Magnetization steps of spins 1/2 on a pentagonal prism with all its sides capped

All 15 sites have spin s = 1/2. H = Σ J Sᵢ·Sⱼ over 35 bonds:
J = 4 on 1–2, 1–5, 2–3, 3–4, 4–5, 6–7, 6–10, 7–8, 8–9, 9–10
J = 1 on 1–6, 1–11, 1–15, 2–7, 2–11, 2–12, 3–8, 3–12, 3–13, 4–9, 4–13, 4–14, 5–10, 5–14, 5–15, 6–11, 6–15, 7–11, 7–12, 8–12, 8–13, 9–13, 9–14, 10–14, 10–15
Bound the lowest energy E(S) of each total spin. With M the total Sᶻ, which M are provably the ground state's in H − hM?

Bounds on E(S) are rounded outwards (lower ones down, upper ones up), and the largest ε is rounded up. Gaps, steps and percentages come from the printed numbers.

The polarized state has E(15/2) = 10×1 + 25×0.25 = 16.25. A magnon Σ uᵢS⁻ᵢ lowers this by ε if εuᵢ = Σⱼ J sⱼ(uᵢ − uⱼ). Here Σⱼ J sⱼ is 5.5 on {1…10} and 2 on {11…15}, which leads to ε(ε − 2)(ε − 3)(ε² − 14ε + 44)²(ε⁴ − 16ε³ + (163/2)ε² − (315/2)ε + 405/4)² = 0. The largest ε is the top root of ε² − 14ε + 44, just under 9.2361 (2-fold). Magnons are bosons whose hard cores and SᶻSᶻ repulsion (J > 0) only raise the energy, so E(15/2 − k) ≥ 16.25 − 9.2361k, and ε is the saturation field.

For S = 7/2, split H − 3M into solvable pieces and their symmetry images, whose minima add up to a lower bound. S(A) sums the spins on the sites A, and a ⊗ b → c gives the sizes of two spins and of their sum. M′ is a piece's own M:
  S₁·S(2,5) is least at 1/2 ⊗ 1 → 1/2: −1 [10 images]
  0.5 S₁·S(2,5,6) is least at 1/2 ⊗ 3/2 → 1: 0.5×(−1.25) = −0.625 [10 images]
  0.5 S(1,2,11)² − 1.5M′ is least at spin 1/2: 0.5×0.75 − 1.5×(1/2) = −0.375 [10 images]
Bonds in several pieces get their full J: 3×1 + 2×0.5 = 4 on 1–2; 2×0.5 = 1 on 1–6 (and bonds equivalent by symmetry). The pieces' fields total 2×1.5 = 3 on every site. Subtract the squares' s(s+1) terms, 11.25. The sum is −10×1 − 10×0.625 − 10×0.375 − 11.25 = −31.25, so at M = S, E(S) ≥ −31.25 + 3S.

A moment bound minimizes ⟨H⟩ requiring only ⟨O†O⟩ ≥ 0 for spin polynomials O of a given degree (at degree 3, scalars and vectors on connected sites), and that S² acts as S(S+1) in the moments used. From degree 2 it also uses two facts about a sector's lowest state: ⟨[H, Sᵢ·Sⱼ×Sₖ]⟩ = 0, and ⟨[O, [H, O]]⟩ ≥ 0 for O = Σ c Sᵢ·Sⱼ. At S = 7/2 the sizes are 10 (<0.1 s), 251 (0.5 s) and 1719 (4 s) moments. Certified bounds on E(S), with the pieces retuned for each S:
S | multiplets | magnons ≥ | pieces ≥ | degree 1 ≥ | degree 2 ≥ | degree 3 ≥ | trial ≤
13/2 | 14 | 7.013 | 6.250 | −17.635 | 6.893 | 7.013 | 7.014
11/2 | 90 | −2.223 | −3.750 | −22.925 | −2.169 | −1.667 | −1.404
9/2 | 350 | −11.459 | −13.250 | −26.562 | −9.713 | −8.996 | −8.391
7/2 | 910 | −20.695 | −20.750 | −28.540 | −14.886 | −14.557 | −14.465
5/2 | 1638 | −29.931 | −23.750 | −28.929 | −17.008 | −16.538 | −16.456
3/2 | 2002 | −39.167 | −23.750 | −28.923 | −17.929 | −17.376 | −17.153
1/2 | 1430 | −48.403 | −23.750 | −28.919 | −17.977 | −17.389 | −17.003

Relative to the spectrum's width, about 16.25 + 17.153 = 33.403, the worst gaps to the trial energies are 94% for magnons (at S = 1/2), 22% for pieces (at S = 5/2), 74% for degree 1 (at S = 13/2), 4.0% for degree 2 (at S = 9/2) and 1.8% for degree 3 (at S = 9/2).

M = S is lowest wherever its trial energy − hS is below the lower bound − hS′ of every other spin S′. That proves these steps below saturation:
  M = 3/2 between h = −17.153 + 17.389 = 0.236 and −16.538 + 17.153 = 0.615
  M = 5/2 between h = −16.456 + 17.376 = 0.92 and −14.557 + 16.456 = 1.899
  M = 7/2 between h = −14.465 + 16.538 = 2.073 and −8.996 + 14.465 = 5.469
  M = 9/2 between h = −8.391 + 14.557 = 6.166 and −1.667 + 8.391 = 6.724
  M = 11/2 between h = −1.404 + 8.996 = 7.592 and 7.013 + 1.404 = 8.417
  M = 13/2 between h = 7.014 + 1.667 = 8.681 and 16.25 − 7.014 = 9.236
The widest of these, at 7/15 of the full M, spans 37% of the saturation field. The table leaves M = 1/2 undecided.